Sturmian bounds for H₅⁴⁺ as a trigonal umbrella

Nucleus 1 (charge 1) is at (0,0,0); nuclei 2–4 (charge 1) are at height z = −0.8, 1.2 from the z axis, at azimuths 0°, 120° and 240°; nucleus 5 (charge 1) is at (0,0,2.4). They are held fixed. An electron in ℝ³, at distances r₁, …, r₅ from them, has H = −½Δ − 1/r₁ − … − 1/r₅ in atomic units. We enclose its ground energy E.

Bounds are rounded outwards (lower ones down, upper ones up), and the ratios Mv/v up for E's lower bound and down for its upper one. Gaps and percentages of −E come from the printed bounds.

The point group C₃v makes the sites within {2–4} equivalent. The table gives the distances Rᵢⱼ, the potential of the other charges Zⱼ, and ⟨H⟩ (rounded up) in each nucleus's own 1s orbital. Distances, overlaps and matrices are shown rounded, but used unrounded.
site | to 1 | to 2 | to 3 | to 4 | to 5 | Σ Zⱼ/Rᵢⱼ | 1s energy
1 | 0 | 1.44 | 1.44 | 1.44 | 2.4 | 2.50 | −2.70
2 | 1.44 | 0 | 2.08 | 2.08 | 3.42 | 1.95 | −2.30
5 | 2.4 | 3.42 | 3.42 | 3.42 | 0 | 1.29 | −1.77
Site 1 gives E ≤ −2.70, and merging all 5 units of charge gives E ≥ −12.5.

In the inner product of −½Δ + k²/2, k/rᵢ = Σₙ Pᵢₙ/n, where Pᵢₙ projects on the n² Sturmians of shell n about site i (hydrogen orbitals, all with exponent k). So H ≥ −k²/2 exactly when K = Σ ZᵢPᵢₙ/n is at most k (Birman–Schwinger). Past shell N, replacing 1/n by 1/(N+1) raises K and gives a lower bound on E, while replacing it by 0 gives an upper bound. As Σₙ Pᵢₙ = 1, either leaves a finite matrix.

For N = 1, K ≤ 2.5 + ½Σ ZᵢPᵢ₁, and that sum's nonzero eigenvalues are those of Mᵢⱼ = S(Rᵢⱼ)Zⱼ, with the overlap S(R) = (1+kR)e^(−kR). For a positive v, the top one lies between the least and greatest (Mv)ᵢ/vᵢ (Collatz–Wielandt). At k = 3.1, S(1.44) = 0.063, S(2.08) = 0.012, S(2.4) = 0.0050 and the rest are under 0.0005. Here are M, with its columns summed over equivalent sites, and a v:
M | 1 | 2–4 | 5 | v | Mv/v
1 | 1 | 0.188 | 0.005 | 1 | 1.193
2 | 0.063 | 1.024 | <0.001 | 1 | 1.087
5 | 0.005 | 0.001 | 1 | 1 | 1.006
So K ≤ 2.5 + 1.193/2 ≤ 3.1, and E ≥ −4.805.
For the upper bound, K ≥ Σ ZᵢPᵢ₁. At k = 1.65, S(1.44) = 0.313, S(2.08) = 0.144, S(2.4) = 0.095 and S(3.42) = 0.024. Here are M, with its columns summed over equivalent sites, and a v:
M | 1 | 2–4 | 5 | v | Mv/v
1 | 1 | 0.939 | 0.095 | 5 | 1.769
2 | 0.313 | 1.287 | 0.024 | 4 | 1.684
5 | 0.095 | 0.071 | 1 | 1 | 1.756
So K reaches 1.684 ≥ 1.65, and E ≤ −1.36125.

More shells, with k tuned, give these bounds in interval arithmetic. Only functions invariant under C₃v are needed, as the ground state is positive.
N | functions | tail 5/(N+1) | lower | upper | gap/(−E) | time
1 | 3 | 5/2 | −4.70 | −1.42 | 111% | 20 ms
2 | 10 | 5/3 | −3.34 | −2.15 | 40% | 10 ms
3 | 22 | 5/4 | −3.08 | −2.61 | 16% | 10 ms
4 | 42 | 1 | −3.01 | −2.81 | 6.7% | 10 ms
6 | 110 | 5/7 | −2.975 | −2.942 | 1.1% | 20 ms
8 | 228 | 5/9 | −2.969 | −2.956 | 0.44% | 50 ms
12 | 664 | 5/13 | −2.9657 | −2.9614 | 0.15% | 0.3 s
16 | 1458 | 5/17 | −2.9649 | −2.9628 | 0.071% | 1.8 s
17 | 1725 | 5/18 | −2.9648 | −2.9630 | 0.061% | 2.8 s
From N = 8 to 17 the gap falls like N^−2.6. The upper bound passes site 1's −2.70 by N = 4. An uncertified Ritz calculation in 215 Gaussians gives −2.9641.

A cut only misprices the weight beyond it. Here, uncertified, are the N = 17 trial state's weights ⟨Pᵢₙ⟩ in percent, the Gaussians' ⟨1/rᵢ⟩ = −∂E/∂Zᵢ, and the same derivative of the N = 2 lower bound.
site | n=1 | 2 | 3 | 4 | 5 | 6 | 7 | n>7 | ⟨1/rᵢ⟩ | at N=2
1 | 54.8 | 36.0 | 6.7 | 1.0 | 0.6 | 0.4 | 0.1 | 0.4 | 1.19 | 1.44
2 | 16.7 | 33.4 | 35.5 | 10.9 | 1.0 | 0.7 | 0.4 | 1.4 | 0.766 | 0.992
5 | 0.3 | 2.2 | 11.6 | 29.9 | 33.5 | 13.9 | 3.6 | 5.0 | 0.359 | 0.660
So ⟨−½Δ⟩ ≈ −2.964 + 1.19 + 3×0.766 + 0.359 ≈ 0.88. Cutting only some sites from 12 shells to 2 drops the lower bound from −2.966 to −3.162 for {5} (6.6% of −E), −3.069 for {2–4} (3.5%) and −2.973 for {1} (0.24%).

Taking one nucleus away, with the others fixed, releases its repulsion less the rise in E:
removed | N | new E | repulsion lost | net energy released
1 | 15 | [−1.9896, −1.9871] | [2.4967, 2.4968] | [1.5190, 1.5234]
2 | 11 | [−2.3079, −2.3029] | [1.9482, 1.9483] | [1.2863, 1.2932]
5 | 15 | [−2.6137, −2.6123] | [1.2944, 1.2945] | [0.9419, 0.9452]
Losing nucleus 1 provably releases most among these.